Handy–Bessis bounds for the potential 3/r + 0.5r + 0.25r² (three dimensions, ℓ = 3)

A particle in three dimensions has H = ½p² + V(r), with V = 3/r + 0.5r + 0.25r² and ħ = m = 1. Its angular momentum is ℓ = 3. Bound the lowest level of this sector, E₀.

Bounds, including derived ones, are rounded outwards (lower ones down, upper ones up). Widths and widening factors come from the printed numbers, and keep two significant digits.

The reduced radial function u obeys −0.5u″ + Uu = Eu, with U = 6r⁻² + 3r⁻¹ + 0.5r + 0.25r², and vanishes at the origin like r⁴. The lowest state has no node, so μₜ = ∫rᵗ Gu dr, with G = r⁴, are the moments of a positive measure. For a test function Gh, (H − E)Gh = GR with
  R = −0.5h″ − 4r⁻¹h′ + (0.25r² + 0.5r + 3r⁻¹ − E)h.
At E = E₀, ∫GRu dr = 0. Taking h = rᵗ gives
  0.25μₜ₊₂ + 0.5μₜ₊₁ − Eμₜ + 3μₜ₋₁ − 0.5t(t + 7)μₜ₋₂ = 0
With μ₀ = 1, in terms of E, μ₁ and μ₋₁,
  μ₂ = 4E − 2μ₁ − 12μ₋₁
  μ₃ = −12 − 8E + 4μ₁ + 4Eμ₁ + 40μ₋₁
  μ₄ = 60 + 16E + 16E² − 20μ₁ − 16Eμ₁ − 80μ₋₁ − 48Eμ₋₁
  μ₅ = −120 − 128E − 64E² + 124μ₁ + 48Eμ₁ + 16E²μ₁ + 304μ₋₁ + 256Eμ₋₁

Their Hankel matrix must be positive, also when weighted by r⁻¹. For instance,
  μ₂ − μ₁² = 4E − 2μ₁ − 12μ₋₁ − μ₁² ≥ 0
  μ₁μ₃ − μ₂² = −16E² − 12μ₁ + 8Eμ₁ + 96Eμ₋₁ + 4Eμ₁² − 8μ₁μ₋₁ − 144μ₋₁² ≥ 0
Where that fails, some h has R > 0, which the integral above forbids at E₀. At E = 5.5,
  h = r⁴ − 18r³ + 123r² − 378r + 441.4
  h′ = 4r³ − 54r² + 246r − 378
  h″ = 12r² − 108r + 246
  R = 0.25r⁶ − 4r⁵ + 16.25r⁴ + 69r³ − 831.15r² + 2938.7r − 4668.7 + 2836.2r⁻¹
R is positive for r > 0, with minimum 0.41 at r ≈ 2.24. As h > 0 too, the local energy E + R/h exceeds E, and E₀ > 5.5 (Barta).
At E = 5.86,
  h = r⁶ − 23r⁵ + 213r⁴ − 995r³ + 2360r² − 2340r + 208.4
  h′ = 6r⁵ − 115r⁴ + 852r³ − 2985r² + 4720r − 2340
  h″ = 30r⁴ − 460r³ + 2556r² − 5970r + 4720
  R = 0.25r⁸ − 5.25r⁷ + 35.89r⁶ − 4.47r⁵ − 1263.68r⁴ + 7754.7r³ − 22618.5r² + 35821.6r − 29481.224 + 9985.2r⁻¹
R is positive for r > 0, with minimum 0.35 at r ≈ 4.01. Here h changes sign at r ≈ 0.0984 and 3.97. Kept only where h < 0, so that hR < 0, the test function is a trial state of energy below E, so E₀ < 5.86.
The table has the best bounds found as more moments are used, each with an exactly checked h. Diagonalization guides the search for E. The interval's width is relative to the first excitation energy in this sector, E₁ − E₀ ≈ 1.54.

moments up to | matrix size | E₀ | width | seconds
r² | 2 | ≥ 3.29 | — | 0.01
r⁴ | 3 | ≥ 5.01 | — | 0.02
r⁶ | 4 | [5.56, 7.94] | 1.5 | 0.03
r⁸ | 5 | [5.56, 5.82] | 0.17 | 0.02
r¹⁰ | 6 | [5.660, 5.730] | 0.045 | 0.03
r¹² | 7 | [5.7032, 5.718] | 0.0096 | 0.03
r¹⁴ | 8 | [5.7034, 5.7071] | 0.0024 | 0.04
r¹⁶ | 9 | [5.70525, 5.70587] | 4.0×10⁻⁴ | 0.05
r²⁰ | 11 | [5.705663, 5.705692] | 1.9×10⁻⁵ | 0.07
r²⁴ | 13 | [5.70567930, 5.7056802] | 5.8×10⁻⁷ | 0.1
r²⁸ | 15 | [5.70567942, 5.70567945] | 1.9×10⁻⁸ | 0.2

With moments up to r¹⁰: leaving out the matrix weighted by r⁻¹ widens the interval to [0.61, 10.91], by a factor of 150. Any positive factor may multiply both the measure and the test function, which changes the recursion. With moments up to r¹⁰, and factors scaled to the diagonalized state's size:

factor | E₀ | width
exp(−0.7r) | [5.699, 5.723] | 0.016
exp(−2r) | [5.7044, 5.713] | 0.0056
exp(−5r) | [5.695, 5.76] | 0.042
exp(−0.14r²) | [5.7050, 5.7084] | 0.0022
exp(−0.4r²) | ≤ 5.70567971 | —
exp(−r²) | ≤ 5.85 | —

With the factor exp(−0.14r²),
  R = −0.5h″ + (0.28r − 4r⁻¹)h′ + (0.2108r² + 0.5r + 1.26 + 3r⁻¹ − E)h
  0.2108μₜ₊₂ + 0.5μₜ₊₁ + [0.14(2t + 9) − E]μₜ + 3μₜ₋₁ − 0.5t(t + 7)μₜ₋₂ = 0
At E = 5.68,
  h = r⁶ − 15r⁵ + 70r⁴ − 31r³ − 515r² + 658r + 994.4
  h′ = 6r⁵ − 75r⁴ + 280r³ − 93r² − 1030r + 658
  h″ = 30r⁴ − 300r³ + 840r² − 186r − 1030
  R = 0.2108r⁸ − 2.662r⁷ + 4.516r⁶ + 76.7652r⁵ − 439.062r⁴ + 652.1864r³ + 893.51952r² − 3306.92r + 2213.752 + 351.2r⁻¹
R is positive for r > 0, with minimum 0.29 at r ≈ 3.36. Also h > 0, so E₀ > 5.68.
At E = 5.724,
  h = r⁶ − 30r⁵ + 360r⁴ − 2155r³ + 6500r² − 8240r + 1237
  h′ = 6r⁵ − 150r⁴ + 1440r³ − 6465r² + 13000r − 8240
  h″ = 30r⁴ − 600r³ + 4320r² − 12930r + 13000
  R = 0.2108r⁸ − 5.824r⁷ + 58.104r⁶ − 179.354r⁵ − 1040.14r⁴ + 11302.728r³ − 43620.2404r² + 86919.66r − 88741.968 + 36671r⁻¹
R is positive for r > 0, with minimum 1.3 at r ≈ 2.93. Here h changes sign at r ≈ 0.172 and 4.70, so E₀ < 5.724.

moments up to | E₀ with this factor | width | seconds
r² | ≥ 4.46 | — | 0.01
r⁴ | [5.58, 7.72] | 1.4 | 0.02
r⁶ | [5.59, 5.78] | 0.12 | 0.02
r⁸ | [5.685, 5.719] | 0.022 | 0.02
r¹⁰ | [5.7050, 5.7084] | 0.0022 | 0.03
r¹² | [5.70519, 5.70577] | 3.8×10⁻⁴ | 0.04
r¹⁴ | [5.705650, 5.705720] | 4.5×10⁻⁵ | 0.04
r¹⁶ | [5.7056775, 5.7056829] | 3.5×10⁻⁶ | 0.05
r²⁰ | [5.70567941, 5.70567950] | 5.8×10⁻⁸ | 0.08

Together, these bounds put E₀ in [5.70567942, 5.70567945]. E₀ is concave in the coefficient of r² in V, with slope ⟨r²⟩. The same method gives E₀ ≥ 5.6409218 at 0.24 and E₀ ≥ 5.7693561 at 0.26. The chords to E₀ ≤ 5.70567945 at 0.25 put ⟨r²⟩ in [6.36, 6.48], and diagonalization gives 6.42.

Perturbation theory about the Coulomb potential −8/r, whose lowest state is r⁴ exp(−2r), multiplies that state by 1 + h₁ + h₂ + …, with
  h₁ = (264r − 27r² − 4r³)/96
  h₂ = (634005r² − 140340r³ − 11670r⁴ + 2304r⁵ + 160r⁶)/184320
Its partial sums, of the terms as rounded, compare with the best bounds on E₀ as follows.

order | energy term | sum | (sum − nearer bound)/(E₁ − E₀)
0 and 1 | 193/32 ≈ 6.031 | 6.031 | 0.21
2 | −2897/4096 ≈ −0.707 | 5.324 | −0.25
3 | ≈ 0.913 | 6.237 | 0.35
4 | ≈ −1.816 | 4.421 | −0.83
5 | ≈ 8.425 | 12.846 | 4.6
6 | ≈ −66.582 | −53.736 | −39

Let E* be the lowest level for ℓ = 4. With test functions r⁵ exp(−0.14r²) h,
  R = −0.5h″ + (0.28r − 5r⁻¹)h′ + (0.2108r² + 0.5r + 1.54 + 3r⁻¹ − E)h
  0.2108μₜ₊₂ + 0.5μₜ₊₁ + [0.14(2t + 11) − E]μₜ + 3μₜ₋₁ − 0.5t(t + 9)μₜ₋₂ = 0
  μ₂ = (−3850 + 2500E − 1250μ₁ − 7500μ₋₁)/527
  μ₃ = (860000 − 3125000E − 835350μ₁ + 1317500Eμ₁ + 15962500μ₋₁)/277729
At E = 6.37,
  h = r⁶ − 10r⁵ − 20r⁴ + 560r³ − 2040r² + 990r + 4250
  h′ = 6r⁵ − 50r⁴ − 80r³ + 1680r² − 4080r + 990
  h″ = 30r⁴ − 200r³ − 240r² + 3360r − 4080
  R = 0.2108r⁸ − 1.608r⁷ − 12.366r⁶ + 145.348r⁵ − 150.832r⁴ − 2755.708r³ + 12301.7r² − 18579.5r + 4882.5 + 7800r⁻¹
R is positive for r > 0, with minimum 2.1 at r ≈ 3.49. Also h > 0, so E* > 6.37.
At E = 6.415,
  h = r⁶ − 27r⁵ + 295r⁴ − 1636r³ + 4654r² − 5683r + 939.6
  h′ = 6r⁵ − 135r⁴ + 1180r³ − 4908r² + 9308r − 5683
  h″ = 30r⁴ − 540r³ + 3540r² − 9816r + 9308
  R = 0.2108r⁸ − 5.1916r⁷ + 45.491r⁶ − 100.5438r⁵ − 1070.6618r⁴ + 9560.2836r³ − 35303.44232r² + 69993.185r − 72823.55 + 31233.8r⁻¹
R is positive for r > 0, with minimum 0.16 at r ≈ 3.02. Here h changes sign at r ≈ 0.194 and 5.01, so E* < 6.415.
Moments up to r²⁰ put E* in [6.40587895, 6.40587904], and E* − E₀ in [0.70019950, 0.70019962].